The equation of state of the infinite-U Hubbard model on the three-leg ladder

Spin-½ electrons move on an infinite one-dimensional lattice with sites A, B and C in each cell, and the operators c are projected so that no site is doubly occupied. Each cell's bonds, with the far end's cell offset in brackets, are of three types:
  α (legs): A–A(1), C–C(1), with t = 1
  β (legs): B–B(1), with t = 1
  γ (rungs): A–B, B–C, with t = 0.5
Coordination numbers are 3 for A and C, and 4 for B.

  H = −Σ_bonds t T_ij,

with T_ij = Σ_σ (c†_iσ c_jσ + h.c.) and n_i = n_i↑ + n_i↓. Let e(n) be the ground-state energy per site at n electrons per site. What do bounds on it prove about the chemical potential, the charge gap at n = 1/3 and phase separation?

Bounds are rounded outwards (lower ones down, upper ones up), the lines' intercepts down and trial values Φ up. Percentages come from the printed numbers.

Lower bounds come from Anderson's argument. In a symmetry-averaged state equivalent terms have equal means, so one cell of H − μ Σ n_i has the same mean as any cluster operator h with the same total coefficient for each type of term. That mean is at least the lowest level of h over all particle numbers. The equivalent sites are A ~ C. The coefficients are optimized on the sites A0 B0 A1 B1 A2, and then on A0 B0 A1 B1 A2 B2 A3 B3 A4 B4, there with T_ij and S_i·S_j allowed on further pairs (S_i the spin at i), in 8 s a point. Sites are named by position, so B1 is site B of cell 1. Upper bounds are from matrix-product states of bond dimension up to 56. The gap between the two is given relative to the energy that the upper bound gains over uncorrelated sites, filled at random. These have energy 0.

At n = 1/3, with sites numbered from 1 as listed, the coefficients on five sites, at μ = −1.66, round to
  h = −1.1 T_13 − 0.9 T_35 − T_24 − 0.28 T_12 − 0.72 T_34 + 0.87 n_1 + 1.82 n_3 + 0.63 n_5 + 0.77 n_2 + 0.89 n_4.
With 0, 1, 2, … electrons the lowest levels are about 0.00, −0.632, −0.629, 0.14, 1.91, 4.98. The proved minimum gives e ≥ [−0.6320 − 1.66]/3 = −0.764.

The table's other lower bounds, including all those on 10 sites, come from separate certificates that are not shown. Unless stated otherwise, what follows uses the better lower bound in each row. Each certificate holds at every density, as a line of slope μ below e(n).
n | lower bound, 5 sites | lower bound, 10 sites | upper bound | gap | the better bound's line
1/9 | −0.301 | −0.294 | −0.277 | 6.1% | −0.038 − 2.307n
1/6 | −0.452 | −0.419 | −0.386 | 8.5% | −0.052 − 2.207n
1/3 | −0.764 | −0.673 | −0.608 | 11% | −0.331 − 1.027n
1/2 | −0.878 | −0.748 | −0.678 | 10% | −0.788 + 0.08n
2/3 | −0.752 | −0.645 | −0.584 | 10% | −1.383 + 1.107n
7/9 | −0.573 | −0.494 | −0.453 | 9.1% | −1.711 + 1.564n
5/6 | −0.452 | −0.400 | −0.367 | 9.0% | −1.925 + 1.83n
Exactly, e(0) = 0.

Since e is convex, its slopes on either side of n lie between those of any chords to a lower and a higher density. The best chords give:
  n = 1/9: μ ≥ (−0.294 − 0)/(1/9) ≥ −2.65 and μ ≤ (−0.386 + 0.294)/(1/18) ≤ −1.65
  n = 1/6: μ ≥ (−0.419 − 0)/(1/6) ≥ −2.52 and μ ≤ (−0.608 + 0.419)/(1/6) ≤ −1.13
  n = 1/3: μ ≥ (−0.673 + 0.386)/(1/6) ≥ −1.73 and μ ≤ (−0.678 + 0.673)/(1/6) ≤ −0.03
  n = 1/2: μ ≥ (−0.748 + 0.608)/(1/6) ≥ −0.84 and μ ≤ (−0.584 + 0.748)/(1/6) ≤ 0.99
  n = 2/3: μ ≥ (−0.645 + 0.678)/(1/6) ≥ 0.19 and μ ≤ (−0.367 + 0.645)/(1/6) ≤ 1.67
  n = 7/9: μ ≥ (−0.494 + 0.584)/(1/9) ≥ 0.81 and μ ≤ (−0.367 + 0.494)/(1/18) ≤ 2.29
  n = 5/6: μ ≥ (−0.400 + 0.584)/(1/6) ≥ 1.10
The charge gap at n = 1/3, the jump of the slope, is at most −0.03 + 1.73 = 1.7. Chords cannot show that it is positive.

If two densities coexist, e is linear between them. That rules out these pairs, and any that enclose them:
  0 and 1/3: mixed with weights 2/3 and 1/3, they have energy at least −0.225, but e(1/9) ≤ −0.277;
  1/6 and 1/2: mixed with weights 1/2 and 1/2, they have energy at least −0.584, but e(1/3) ≤ −0.608;
  1/3 and 2/3: mixed with weights 1/2 and 1/2, they have energy at least −0.659, but e(1/2) ≤ −0.678;
  1/2 and 5/6: mixed with weights 1/2 and 1/2, they have energy at least −0.574, but e(2/3) ≤ −0.584.

At a given μ the density minimizes e − μn. A line a + sn and a trial value Φ of e − μn then require a + (s − μ)n ≤ Φ.
  At μ = −1.5 the state with n = 1/6 reaches −0.136, so n ≥ (−0.136 + 0.038)/(−2.307 + 1.5) ≥ 0.12 and n ≤ (−0.136 + 0.331)/(−1.027 + 1.5) ≤ 0.42.
  At μ = −0.5 the state with n = 1/3 reaches −0.441, so n ≥ (−0.441 + 0.052)/(−2.207 + 0.5) ≥ 0.22 and n ≤ (−0.441 + 1.383)/(1.107 + 0.5) ≤ 0.59.
  At μ = 0 the state with n = 1/2 reaches −0.678, so n ≥ (−0.678 + 0.331)/(−1.027) ≥ 0.33 and n ≤ (−0.678 + 1.383)/1.107 ≤ 0.64.
  At μ = 1 the state with n = 2/3 reaches −1.250, so n ≥ (−1.250 + 0.788)/(0.08 − 1) ≥ 0.50 and n ≤ (−1.250 + 1.925)/(1.83 − 1) ≤ 0.82.